The equation of state of the infinite-U Hubbard model on the dimerized chain

Spin-½ electrons move on an infinite one-dimensional lattice with sites A and B in each cell, and the operators c are projected so that no site is doubly occupied. Each cell's bonds, with the far end's cell offset in brackets, are of two types:
  α (strong): A–B, with t = 1
  β (weak): B–A(1), with t = 0.7
Each site has two bonds.

  H = −Σ_bonds t T_ij,

with T_ij = Σ_σ (c†_iσ c_jσ + h.c.) and n_i = n_i↑ + n_i↓. Let e(n) be the ground-state energy per site at n electrons per site. What do bounds on it prove about the chemical potential, the charge gap at n = 1/2 and phase separation?

Bounds are rounded outwards (lower ones down, upper ones up), and the lines' intercepts down. Percentages come from the printed numbers.

Lower bounds come from Anderson's argument. In a symmetry-averaged state equivalent terms have equal means, so one cell of H − μ Σ n_i has the same mean as any cluster operator h with the same total coefficient for each type of term. That mean is at least the lowest level of h over all particle numbers. All sites are equivalent. The coefficients are optimized on the sites A0 B0 A1 B1 A2, and then on A0 B0 A1 B1 A2 B2 A3 B3 A4 B4, there with T_ij and S_i·S_j allowed on further pairs (S_i the spin at i), in 17 s a point. Sites are named by position, so B1 is site B of cell 1. Upper bounds are from matrix-product states of bond dimension up to 56. The gap between the two is given relative to the energy that the upper bound gains over uncorrelated sites, filled at random. These have energy 0.

At n = 1/2, with sites numbered from 1 as listed, the coefficients on five sites, at μ = 0, round to
  h = −0.27 T_12 − 0.73 T_34 − 0.43 T_23 − 0.27 T_45.
With 0, 1, 2, … electrons the lowest levels are about 0.00, −0.89, −1.159, −1.159, −0.89, 0.00. The proved minimum gives e ≥ −1.1593/2 ≥ −0.5797.

The table's other lower bounds, including all those on 10 sites, come from separate certificates that are not shown. Unless stated otherwise, what follows uses the better lower bound in each row. Each certificate holds at every density, as a line of slope μ below e(n).
n | lower bound, 5 sites | lower bound, 10 sites | upper bound | gap | the better bound's line
1/6 | −0.2834 | −0.2741 | −0.2709 | 1.2% | −0.0206 − 1.521n
1/4 | −0.4019 | −0.3887 | −0.3840 | 1.2% | −0.0795 − 1.237n
1/3 | −0.4933 | −0.4782 | −0.4723 | 1.2% | −0.1879 − 0.871n
1/2 | −0.5797 | −0.5669 | −0.5634 | 0.62% | −0.5679 + 0.002n
2/3 | −0.4934 | −0.4782 | −0.4723 | 1.2% | −1.0596 + 0.872n
3/4 | −0.4019 | −0.3887 | −0.3840 | 1.2% | −1.3157 + 1.236n
5/6 | −0.2834 | −0.2741 | −0.2709 | 1.2% | −1.5408 + 1.52n
Exactly, e(0) = 0.

Since e is convex, its slopes on either side of n lie between those of any chords to a lower and a higher density. The best chords give:
  n = 1/6: μ ≥ (−0.2741 − 0)/(1/6) ≥ −1.65 and μ ≤ (−0.3840 + 0.2741)/(1/12) ≤ −1.31
  n = 1/4: μ ≥ (−0.3887 + 0.2709)/(1/12) ≥ −1.42 and μ ≤ (−0.4723 + 0.3887)/(1/12) ≤ −1.00
  n = 1/3: μ ≥ (−0.4782 + 0.3840)/(1/12) ≥ −1.14 and μ ≤ (−0.5634 + 0.4782)/(1/6) ≤ −0.51
  n = 1/2: μ ≥ (−0.5669 + 0.4723)/(1/6) ≥ −0.57 and μ ≤ (−0.4723 + 0.5669)/(1/6) ≤ 0.57
  n = 2/3: μ ≥ (−0.4782 + 0.5634)/(1/6) ≥ 0.51 and μ ≤ (−0.3840 + 0.4782)/(1/12) ≤ 1.14
  n = 3/4: μ ≥ (−0.3887 + 0.4723)/(1/12) ≥ 1.00 and μ ≤ (−0.2709 + 0.3887)/(1/12) ≤ 1.42
  n = 5/6: μ ≥ (−0.2741 + 0.3840)/(1/12) ≥ 1.31
The charge gap at n = 1/2, the jump of the slope, is at most 0.57 + 0.57 = 1.14. Chords cannot show that it is positive.

If two densities coexist, e is linear between them. That rules out these pairs, and any that enclose them:
  0 and 1/4: mixed with weights 1/3 and 2/3, they have energy at least −0.2592, but e(1/6) ≤ −0.2709;
  1/6 and 1/3: mixed with weights 1/2 and 1/2, they have energy at least −0.3762, but e(1/4) ≤ −0.3840;
  1/4 and 1/2: mixed with weights 2/3 and 1/3, they have energy at least −0.4481, but e(1/3) ≤ −0.4723;
  1/3 and 2/3: mixed with weights 1/2 and 1/2, they have energy at least −0.4782, but e(1/2) ≤ −0.5634;
  1/2 and 3/4: mixed with weights 1/3 and 2/3, they have energy at least −0.4481, but e(2/3) ≤ −0.4723;
  2/3 and 5/6: mixed with weights 1/2 and 1/2, they have energy at least −0.3762, but e(3/4) ≤ −0.3840.

At a given μ the density minimizes e − μn. A line a + sn and a trial value Φ of e − μn then require a + (s − μ)n ≤ Φ.
  At μ = −0.9 the state with n = 1/3 reaches −0.1723, so n ≥ (−0.1723 + 0.0795)/(−1.237 + 0.9) ≥ 0.27 and n ≤ (−0.1723 + 0.5679)/(0.002 + 0.9) ≤ 0.44.
  At μ = −0.3 the state with n = 1/2 reaches −0.4134, so n ≥ (−0.4134 + 0.1879)/(−0.871 + 0.3) ≥ 0.39 and n ≤ (−0.4134 + 0.5679)/(0.002 + 0.3) ≤ 0.52.
  At μ = 0.3 the state with n = 1/2 reaches −0.7134, so n ≥ (−0.7134 + 0.5679)/(0.002 − 0.3) ≥ 0.48 and n ≤ (−0.7134 + 1.0596)/(0.872 − 0.3) ≤ 0.61.
  At μ = 0.9 the state with n = 2/3 reaches −1.0723, so n ≥ (−1.0723 + 0.5679)/(0.002 − 0.9) ≥ 0.56 and n ≤ (−1.0723 + 1.3157)/(1.236 − 0.9) ≤ 0.73.